A sum of squares for the transverse-field Ising model on an infinite decorated chain of three sites per cell

Each site has a spin ½ with Pauli matrices X, Y, Z, and a string is a product of these. H is the sum of h over all shifts of the site numbers by multiples of 3. Enclose the ground-state energy per cell, e₀, for
  (a) h = 4Z₁Z₂ + 4Z₂Z₃ + 4Z₃Z₆ − 5X₁ − 5X₂ − 5X₃
  (b) h = 2Z₁Z₂ + 2Z₂Z₃ + 2Z₃Z₆ − 2X₁ − 2X₂ − 3X₃

Bounds are rounded outwards (lower ones down, upper ones up). Unless stated otherwise, percentages come from the rounded numbers as printed.

(a) Giving each term its own lowest eigenvalue, e₀ ≥ −27. The aim is to write the energy as a constant plus squares A†A, whose means cannot be negative. H is unchanged by shifts. Average the ground state over them, and write ≃ between operators that then have equal means. In A†A, two strings with real coefficients leave a cross term only if they commute, and a relative factor i reverses that. Take
  A₁ = 10 + 3Z₄Z₅ + 5Z₅Z₆ − 7X₅ − 2iZ₃Y₆
    A₁†A₁ = 187 + 60Z₄Z₅ + 100Z₅Z₆ − 140X₅ + 30Z₄Z₆ − 20Z₃Z₅X₆ ≃ 187 + 60Z₁Z₂ + 100Z₂Z₃ − 140X₂ + 30Z₁Z₃ − 20Z₃Z₅X₆
  A₂ = 6Z₅Z₆ + X₆ − 5iZ₅Y₆ + 4Z₃Z₅
    A₂†A₂ = 78 − 60X₆ + 48Z₃Z₆ + 10Z₅Z₆ + 8Z₃Z₅X₆ ≃ 78 − 60X₃ + 48Z₃Z₆ + 10Z₂Z₃ + 8Z₃Z₅X₆
  A₃ = 6Z₁ + 2Z₂ − Z₃ − 5iY₁
    A₃†A₃ = 66 + 24Z₁Z₂ − 12Z₁Z₃ − 60X₁ − 4Z₂Z₃
Let W = 2A₁†A₁ + 5A₂†A₂ + 5A₃†A₃, and compare it with the energy term by term:
operator | coefficient in W | in 60h
Z₁Z₂ | 2·60 + 5·24 = 240 | 240
Z₂Z₃ | 2·100 + 5·10 + 5·(−4) = 230 | 240
Z₃Z₆ | 5·48 = 240 | 240
X₁ | 5·(−60) = −300 | −300
X₂ | 2·(−140) = −280 | −300
X₃ | 5·(−60) = −300 | −300
Z₁Z₃ | 2·30 + 5·(−12) = 0 | 0
Z₃Z₅X₆ | 2·(−20) + 5·8 = 0 | 0
1 | 2·187 + 5·78 + 5·66 = 1094 | 0
So 60h ≃ W − 1094 + 10Z₂Z₃ − 20X₂. As ⟨W⟩ ≥ 0 and no string's mean exceeds 1 in size, e₀ ≥ (−1094 − 10 − 20)/60 = −281/15 ≥ −18.7334.

For an upper bound, take these blocks side by side (unnormalized, with Z = 1 on ↑), repeated every six sites:
  3|↑↑⟩ + 2|↑↓⟩ + 5|↓↑⟩ + 2|↓↓⟩ on sites 1 and 2, with ⟨X₁⟩ = 19/21, ⟨X₂⟩ = 16/21, ⟨Z₂⟩ = 13/21, ⟨Z₁Z₂⟩ = −8/21
  2|↑↑⟩ + 5|↑↓⟩ + 2|↓↑⟩ + 3|↓↓⟩ on sites 4 and 5, with ⟨X₄⟩ = 19/21, ⟨X₅⟩ = 16/21, ⟨Z₅⟩ = −13/21, ⟨Z₄Z₅⟩ = −8/21
  2|↑↑⟩ + 7|↑↓⟩ + |↓↑⟩ + 2|↓↓⟩ on sites 6 and 9, with ⟨X₆⟩ = ⟨X₉⟩ = 16/29, ⟨Z₆⟩ = 24/29, ⟨Z₉⟩ = −24/29, ⟨Z₆Z₉⟩ = −21/29
A term's mean is the product of its parts' means in the blocks. The terms of h and of its shift by 3 give e₀ ≤ [4·(−8/21) + 4·(13/21)·(−24/29) + 4·(−24/29)·(24/29) − 5·(19/21) − 5·(16/21) − 5·(16/29) + 4·(−8/21) + 4·(−13/21)·(24/29) + 4·(−21/29) − 5·(19/21) − 5·(16/21) − 5·(16/29)]/2 ≤ −17.4830.

Hence −18.7334 ≤ e₀ ≤ −17.4830, a gap of 7.2% of the trial energy's depth below the spectrum's mean (at 0). A ring of 12 sites gives −17.810 (uncertified). Of the unrounded lower bound's slack in that ring, in shares rounded to add up, the squares in turn hold 23%, 57%, 4%, and the leftover terms 16%.

(b) Term by term, e₀ ≥ −13. Average as before. Take
  A₁ = 5 + 2Z₁Z₂ + 3Z₂Z₃ − 4X₂ − iZ₂Y₃
    A₁†A₁ = 55 + 20Z₁Z₂ + 30Z₂Z₃ − 40X₂ + 12Z₁Z₃ − 6X₃ + 8Y₂Y₃
  A₂ = 11 + 7Z₃Z₆ − 8X₃ − 2iZ₁Y₂ + 3iY₂Z₃ − 2Z₃Z₅
    A₂†A₂ = 251 + 154Z₃Z₆ − 176X₃ − 44Z₃Z₅ − 28Z₅Z₆ − 48Y₂Y₃ − 12Z₁Z₃ ≃ 251 + 154Z₃Z₆ − 176X₃ − 44Z₃Z₅ − 28Z₂Z₃ − 48Y₂Y₃ − 12Z₁Z₃
  A₃ = 10 + 4Z₃Z₆ + 3Z₅Z₆ − 8X₆ + 2iZ₅Y₆ + Z₃Z₅
    A₃†A₃ = 194 + 86Z₃Z₆ + 100Z₅Z₆ − 148X₆ + 44Z₃Z₅ ≃ 194 + 86Z₃Z₆ + 100Z₂Z₃ − 148X₃ + 44Z₃Z₅
  A₄ = 5 + 2Z₁Z₂ − 4X₁ − Z₁Z₃
    A₄² = 46 + 20Z₁Z₂ − 40X₁ − 10Z₁Z₃ − 4Z₂Z₃
Let W = 6A₁†A₁ + A₂†A₂ + A₃†A₃ + 6A₄²:
operator | in W | in 120h
Z₁Z₂ | 6·20 + 6·20 = 240 | 240
Z₂Z₃ | 6·30 − 28 + 100 + 6·(−4) = 228 | 240
Z₃Z₆ | 154 + 86 = 240 | 240
X₁ | 6·(−40) = −240 | −240
X₂ | 6·(−40) = −240 | −240
X₃ | 6·(−6) − 176 − 148 = −360 | −360
Z₁Z₃ | 6·12 − 12 + 6·(−10) = 0 | 0
Y₂Y₃ | 6·8 − 48 = 0 | 0
Z₃Z₅ | −44 + 44 = 0 | 0
1 | 6·55 + 251 + 194 + 6·46 = 1051 | 0
So 120h ≃ W − 1051 + 12Z₂Z₃. Thus e₀ ≥ (−1051 − 12)/120 = −1063/120 ≥ −8.8584.

For an upper bound, take these blocks side by side, repeated every six sites:
  2|↑↑↑⟩ + |↑↑↓⟩ + 7|↑↓↑⟩ + 2|↑↓↓⟩ + 2|↓↑↑⟩ + |↓↑↓⟩ + 3|↓↓↑⟩ + |↓↓↓⟩ on sites 1, 2 and 3, with ⟨X₁⟩ = 56/73, ⟨X₂⟩ = 46/73, ⟨X₃⟩ = 42/73, ⟨Z₃⟩ = 59/73, ⟨Z₁Z₂⟩ = −43/73, ⟨Z₂Z₃⟩ = −47/73
  |↑↑↑⟩ + 3|↑↑↓⟩ + |↑↓↑⟩ + 2|↑↓↓⟩ + 2|↓↑↑⟩ + 7|↓↑↓⟩ + |↓↓↑⟩ + 2|↓↓↓⟩ on sites 4, 5 and 6, with ⟨X₄⟩ = 56/73, ⟨X₅⟩ = 46/73, ⟨X₆⟩ = 42/73, ⟨Z₆⟩ = −59/73, ⟨Z₄Z₅⟩ = −43/73, ⟨Z₅Z₆⟩ = −47/73
The terms of h and of its shift by 3 give e₀ ≤ [2·(−43/73) + 2·(−47/73) + 2·(59/73)·(−59/73) − 2·(56/73) − 2·(46/73) − 3·(42/73) + 2·(−43/73) + 2·(−47/73) + 2·(−59/73)·(59/73) − 2·(56/73) − 2·(46/73) − 3·(42/73)]/2 ≤ −8.2927.

Hence −8.8584 ≤ e₀ ≤ −8.2927, a gap of 6.8% of the trial energy's depth below the spectrum's mean (at 0). A ring of 12 sites gives −8.409. The squares hold 15%, 50%, 20%, 5%, and the leftover terms 10%.